Quantum free energy of a crystal with the fluorite structure at T = 1/8

An infinite crystal has lattice vectors (0, 2, 2), (2, 0, 2) and (2, 2, 0), with A of mass 1 at (0, 0, 0) and B of mass 3 at (1, 1, 1), (3, 3, 3). Each pair along a unit vector n has energy ½κ(n·(u − u′))² in its displacements, with κ = 1 at distance √3 and κ = 1 at distance 2. With ħ and Boltzmann's constant 1, bound W, the excess of the quantum over the classical free energy per mode.

Bounds are rounded outwards (lower ones down, upper ones up), and the gaps between them come from the printed numbers.

W is the mean of g = T ln(sinh y/y), y = 4√x, over the eigenvalues x = ω² of D, the matrix of force constants with each row divided by the mass of its site. As a sum of T ln(1 + x/ν²) over Matsubara frequencies ν, g(x) has derivatives of alternating sign. Since (a − b)² ≤ 2a² + 2b² for each spring, x is at most twice the highest ω² of one atom with the rest clamped, so x ≤ 16/3.

Site A has eight springs of 1 to mass 3, so its own block of D has eigenvalues 8/3, 8/3, 8/3 and it adds to tr D² 3×(8/3)² + 8×1/3 = 24.
Each of the two sites B has six springs of 1 to mass 3 and four springs of 1 to mass 1, so its own block of D has eigenvalues 10/9, 10/9, 10/9 and it adds to tr D² 3×(10/9)² + 6×1/9 + 4×1/3 = 154/27.

For k = 0, 1, …, the moments mₖ = ⟨xᵏ⟩ begin 1, 44/27, 956/243, 24464/2187, 667820/19683, then about 105.703. The means of (16/3 − x)xᵏ begin 100/27, 1156/243, 21424/2187, 506452/19683, then about 75.2501. These means, and the rules and series below, use the unrounded moments.

A Gauss, Radau or Lobatto rule replaces the spectrum by a few weighted nodes with the same moments up to order K, fixing none, one or both ends of x's range as nodes. The others are the roots of a polynomial that is orthogonal under the weight which vanishes at those ends. The rule integrates a Hermite interpolant of g, whose remainder has one sign, so rules with a node at 0 give lower bounds and the others upper bounds.
K = 1: Lobatto gives (25/36) g(0) + (11/36) g(16/3), so W ≥ 0.241.
   Gauss gives g(44/27), so W ≤ 0.348.
K = 2: Radau gives (233/717) g(0) + (484/717) g(239/99), so W ≥ 0.311.
   Radau gives 0.91475 g(289/225) + (233/2733) g(16/3) ≈ 0.2663 + 0.0674, so W ≤ 0.334.
K = 3: Lobatto gives 0.2613 g(0) + 0.70560 g(2.0592) + 0.03312 g(16/3) ≈ 0 + 0.29100 + 0.02617, so W ≥ 0.3171.
   Gauss, from the roots of 6291x² − 23496x + 13540, gives 0.60291 g(0.71200) + 0.39709 g(3.0229) ≈ 0.1104 + 0.2145, so W ≤ 0.3249.
K = 4: Radau, from the roots of 91395x² − 374781x + 277421, gives 0.094546 g(0) + 0.55766 g(0.9694) + 0.34779 g(3.131) ≈ 0 + 0.1306 + 0.1925, so W ≥ 0.3231.
   Radau, from the roots of 64773x² − 231063x + 125467, gives 0.57459 g(0.66814) + 0.42032 g(2.8991) + 0.0050941 g(16/3) ≈ 0.09986 + 0.22062 + 0.00403, so W ≤ 0.3246.
K = 5: Lobatto, from the roots of x² − 4.00588x + 2.84021, gives 0.08309 g(0) + 0.555105 g(0.920554) + 0.360771 g(3.08533) + 0.001036 g(16/3) ≈ 0 + 0.124850 + 0.197670 + 0.000819, so W ≥ 0.32333.
   Gauss, from the roots of 19120941x³ − 94719024x² + 118956507x − 35104348, gives 0.3332 g(0.4289) + 0.3453 g(1.347) + 0.321484 g(3.17771) ≈ 0.03991 + 0.10419 + 0.17975, so W ≤ 0.32385.

Gaps are relative to the last row's midpoint, W ≈ 0.324, and some odd K are skipped.
K | W ≥ | W ≤ | gap/W
6 | 0.32367 | 0.32382 | 0.046%
7 | 0.323707 | 0.323771 | 0.020%
8 | 0.323744 | 0.323765 | 0.0065%
10 | 0.3237521 | 0.3237547 | 0.00080%
12 | 0.32375293 | 0.32375337 | 0.00014%
These rules and 12 exact moments took 1 s. The Wigner–Kirkwood series begins with about 0.5432 − 0.6994 + 2.020 − 7.353 ≈ −5.489, with growing terms. Over a range of T, K = 8 gives:
T | W ≥ | W ≤
1/2 | 0.126487 | 0.126488
1/4 | 0.218198 | 0.218199
1/8 | 0.323744 | 0.323765
1/16 | 0.41615 | 0.41642
1/32 | 0.48347 | 0.48426

The derivatives of √x alternate too, so the K = 12 rules put the zero-point energy per mode at 0.59446 ≤ ⟨ω⟩/2 ≤ 0.59510.